Casimir inequalities for the spin-(1, ½, 1, ½) Heisenberg chain with bond pattern J, J, J′, J′

Each cell n ∈ ℤ has spins aₙ, bₙ, cₙ and dₙ of lengths 1, ½, 1 and ½ (ħ = 1), and

H = Σₙ [2 (aₙ·bₙ + bₙ·cₙ) − cₙ·dₙ − dₙ·aₙ₊₁].

Bound the ground-state energy per cell, e, in exact rationals by adding angular momenta.

Bounds and percentage ranges are rounded outwards (lower ends down, upper ends up), but a fraction's decimal after ≈ is rounded to the nearest. The gap and percentages come from the printed bounds.

Averaged over n, let x = ⟨aₙ·bₙ + bₙ·cₙ⟩/2 and y = ⟨cₙ·dₙ + dₙ·aₙ₊₁⟩/2, so that e = 4x − 2y. A block here is two groups of spins, with one coupling inside each and one between them. The pairs in a group of total length A add up to [A(A + 1) − Σs(s + 1)]/2, and groups of lengths A ≥ B have a scalar product in [−B(A + 1), AB]. A block's lowest level, averaged over its images under the lattice's symmetries, is a linear inequality on the means, and a linear program combines these.

Single bonds give x ≥ −1 and y ≤ 1/2, so e ≥ −4 − 1 = −5.

Blocks of three spins:
- b₁·(a₁ + c₁) ≥ −½×(2 + 1), so x ≥ −3/4 (the last optimum had −1).
Then e = 4x − 2y ≥ −3 − 1 = −4. An optimal point is x = −3/4, y = 1/2. Such blocks of four, five or six gain nothing in x and y alone.

All two-group blocks of up to six among seven consecutive spins (ordered a₁, b₁, c₁, d₁, a₂, …), with 15 unknowns, stay at −4.

From above, take products of blocks in which two groups at full length are coupled to their least total spin. The projection theorem gives the moments, and a bond between blocks has their product. Periods of 1 and 2 cells were searched.
- Single spins, repeated every cell: point a₁, c₁, d₁ up and b₁ down. Then x = −1/2 and y = 1/2, so e ≤ −3.
- Pairs, repeated every cell: couple c₁ with b₁ to total spin ½, pointing up, so that ⟨b₁·c₁⟩ = −1, ⟨cᶻ₁⟩ = 2/3 and ⟨bᶻ₁⟩ = −1/6; point a₁, d₁ up. Then x = (−1/6 − 1)/2 = −7/12 and y = (1/3 + 1/2)/2 = 5/12, so e ≤ −19/6 ≈ −3.1667.
- Up to five spins, repeated every cell: couple a₁ + c₁ (spin 2) with b₁ to total spin 3/2, pointing up, so that, for example, ⟨a₁·b₁⟩ = −3/4, ⟨aᶻ₁⟩ = 9/10 and ⟨bᶻ₁⟩ = −3/10; point d₁ up. Then x = −3/4 and y = 9/20, so e ≤ −39/10 = −3.9.

Numerically, locally translation-invariant density matrices on 9 spins certify e ≥ −3.92035 (3 s for the best cluster tried), and a matrix-product state of bond dimension 16 certifies e ≤ −3.92033 (0.5 s). The gap between the rational bounds −4 and −39/10 is 0.100, about 2.6% of |e| ≈ 3.92033. By the numerical bounds, the rational lower bound's own error is 79 to 80% of that gap.

The matrix-product state has x = −0.746 and y = 0.468 (uncertified). Its excess over −4 is the sum of each inequality's slack times its multiplier:

inequality | slack | multiplier | product
x ≥ −3/4 | 0.004 | 4 | 0.016
y ≤ 1/2 | 0.032 | 2 | 0.064

These products, from the rounded means, add up to 0.080.